The Jordan–Wigner solution of an XY model with three-spin terms on a square

Each site has a spin ½ with Pauli matrices X, Y, Z, and a string is a product of these. Enclose the lowest eigenvalue E₀ of
  (a) H = X₁X₂ + X₂X₃ + X₃X₄ + X₁X₄ − Y₁Y₂ − Y₂Y₃ − Y₃Y₄ − Y₁Y₄ + 2X₁Z₂X₃ + 2X₂Z₃X₄ + 2X₁X₃Z₄ + 2Z₁X₂X₄
  (b) H = −X₁X₂ − X₂X₃ − X₃X₄ − X₁X₄ + 2Y₁Y₂ + 2Y₂Y₃ + 2Y₃Y₄ + 2Y₁Y₄ − X₁Z₂X₃ − X₂Z₃X₄ − X₁X₃Z₄ − Z₁X₂X₄
  (c) H = 2X₁X₂ + 2X₂X₃ + 2X₃X₄ + 2X₁X₄ − 2Y₁Y₂ − 2Y₂Y₃ − 2Y₃Y₄ − 2Y₁Y₄ − 3X₁Z₂X₃ − 3X₂Z₃X₄ − 3X₁X₃Z₄ − 3Z₁X₂X₄

Bounds, including intermediate ones, are rounded outwards (lower ones down, upper ones up). Percentages come from the rounded numbers as printed.

(a) Let aⱼ = Z₁⋯Zⱼ₋₁Xⱼ and bⱼ = Z₁⋯Zⱼ₋₁Yⱼ, which all anticommute and square to 1. The parity Π = Z₁Z₂Z₃Z₄ commutes with H. Then X₁X₂ = ia₂b₁, X₂X₃ = ia₃b₂, X₃X₄ = ia₄b₃, X₁X₄ = −ia₁b₄Π, Y₁Y₂ = ia₁b₂, Y₂Y₃ = ia₂b₃, Y₃Y₄ = ia₃b₄, Y₁Y₄ = −ia₄b₁Π, X₁Z₂X₃ = ia₃b₁, X₂Z₃X₄ = ia₄b₂, X₁X₃Z₄ = −ia₁b₃Π, Z₁X₂X₄ = −ia₂b₄Π. So H = Σ Mⱼₖ iaⱼbₖ in each sector. Rotating the a's and the b's separately makes M diagonal, so the levels are Σ ±ε over its singular values ε. The level −Σε has Π = sign det M, and each change of a sign flips Π.

For Π = 1, M = [[0, −1, −2, −1], [1, 0, −1, −2], [2, 1, 0, −1], [1, 2, 1, 0]] and MMᵀ = [[6, 4, 0, −4], [4, 6, 4, 0], [0, 4, 6, 4], [−4, 0, 4, 6]], with characteristic polynomial x⁴ − 24x³ + 152x² − 96x + 16 = (x² − 12x + 4)². Its roots x = ε² give
  ε² = 6 − 4√2, so 0.585 < ε < 0.586, twice
  ε² = 6 + 4√2, so 3.414 < ε < 3.415, twice
As det M = 4, no mode need be excited. The lowest level is at least −0.586 − 0.586 − 3.415 − 3.415 = −8.002 and at most −7.998.

For Π = −1, M = [[0, −1, 2, 1], [1, 0, −1, 2], [2, 1, 0, −1], [−1, 2, 1, 0]] and MMᵀ = [[6, 0, −2, 0], [0, 6, 0, −2], [−2, 0, 6, 0], [0, −2, 0, 6]], with characteristic polynomial x⁴ − 24x³ + 208x² − 768x + 1024 = (x − 8)²(x − 4)². Its roots x = ε² give
  ε² = 8, so ε = 2√2, twice
  ε² = 4, so ε = 2, twice
As det M = 32, the lowest mode must be excited. The lowest level is −2 − 2√2 − 2√2 + 2 = −4√2 ≈ −5.6569.

So −8.002 ≤ E₀ ≤ −7.998, and the ground state has Π = 1. The term-by-term bound, −16, is 100% deeper than this lower bound.

(b) For Π = 1, M = [[0, 2, 1, 1], [−1, 0, 2, 1], [−1, −1, 0, 2], [−2, −1, −1, 0]] and MMᵀ = [[6, 3, 0, −3], [3, 6, 3, 0], [0, 3, 6, 3], [−3, 0, 3, 6]], with characteristic polynomial x⁴ − 24x³ + 180x² − 432x + 324 = (x² − 12x + 18)². Its roots x = ε² give
  ε² = 6 − 3√2, so 1.325 < ε < 1.326, twice
  ε² = 6 + 3√2, so 3.2 < ε < 3.201, twice
As det M = 18, no mode need be excited. The lowest level is at least −1.326 − 1.326 − 3.201 − 3.201 = −9.054 and at most −9.050.

For Π = −1, M = [[0, 2, −1, −1], [−1, 0, 2, −1], [−1, −1, 0, 2], [2, −1, −1, 0]] and MMᵀ = [[6, −1, −4, −1], [−1, 6, −1, −4], [−4, −1, 6, −1], [−1, −4, −1, 6]], with characteristic polynomial x⁴ − 24x³ + 180x² − 400x = x(x − 10)²(x − 4). Its roots x = ε² give
  ε² = 10, so ε = √10, twice
  ε² = 4, so ε = 2
  ε² = 0, so ε = 0
As det M = 0, a zero mode fixes the parity at no cost. The lowest level is −2 − √10 − √10 = −2 − 2√10 ≈ −8.3246.

So −9.054 ≤ E₀ ≤ −9.050, and the ground state has Π = 1. The term-by-term bound, −16, is 77% deeper than this lower bound.

(c) For Π = 1, M = [[0, −2, 3, −2], [2, 0, −2, 3], [−3, 2, 0, −2], [2, −3, 2, 0]] and MMᵀ = [[17, −12, 0, 12], [−12, 17, −12, 0], [0, −12, 17, −12], [12, 0, −12, 17]], with characteristic polynomial x⁴ − 68x³ + 1158x² − 68x + 1 = (x² − 34x + 1)². Its roots x = ε² give
  ε² = 17 − 12√2, so 0.171 < ε < 0.172, twice
  ε² = 17 + 12√2, so 5.828 < ε < 5.829, twice
As det M = 1, no mode need be excited. The lowest level is at least −0.172 − 0.172 − 5.829 − 5.829 = −12.002 and at most −11.998.

For Π = −1, M = [[0, −2, −3, 2], [2, 0, −2, −3], [−3, 2, 0, −2], [−2, −3, 2, 0]] and MMᵀ = [[17, 0, −8, 0], [0, 17, 0, −8], [−8, 0, 17, 0], [0, −8, 0, 17]], with characteristic polynomial x⁴ − 68x³ + 1606x² − 15300x + 50625 = (x − 25)²(x − 9)². Its roots x = ε² give
  ε² = 25, so ε = 5, twice
  ε² = 9, so ε = 3, twice
As det M = 225, the lowest mode must be excited. The lowest level is −3 − 5 − 5 + 3 = −10.

So −12.002 ≤ E₀ ≤ −11.998, and the ground state has Π = 1. The term-by-term bound, −28, is 133% deeper than this lower bound.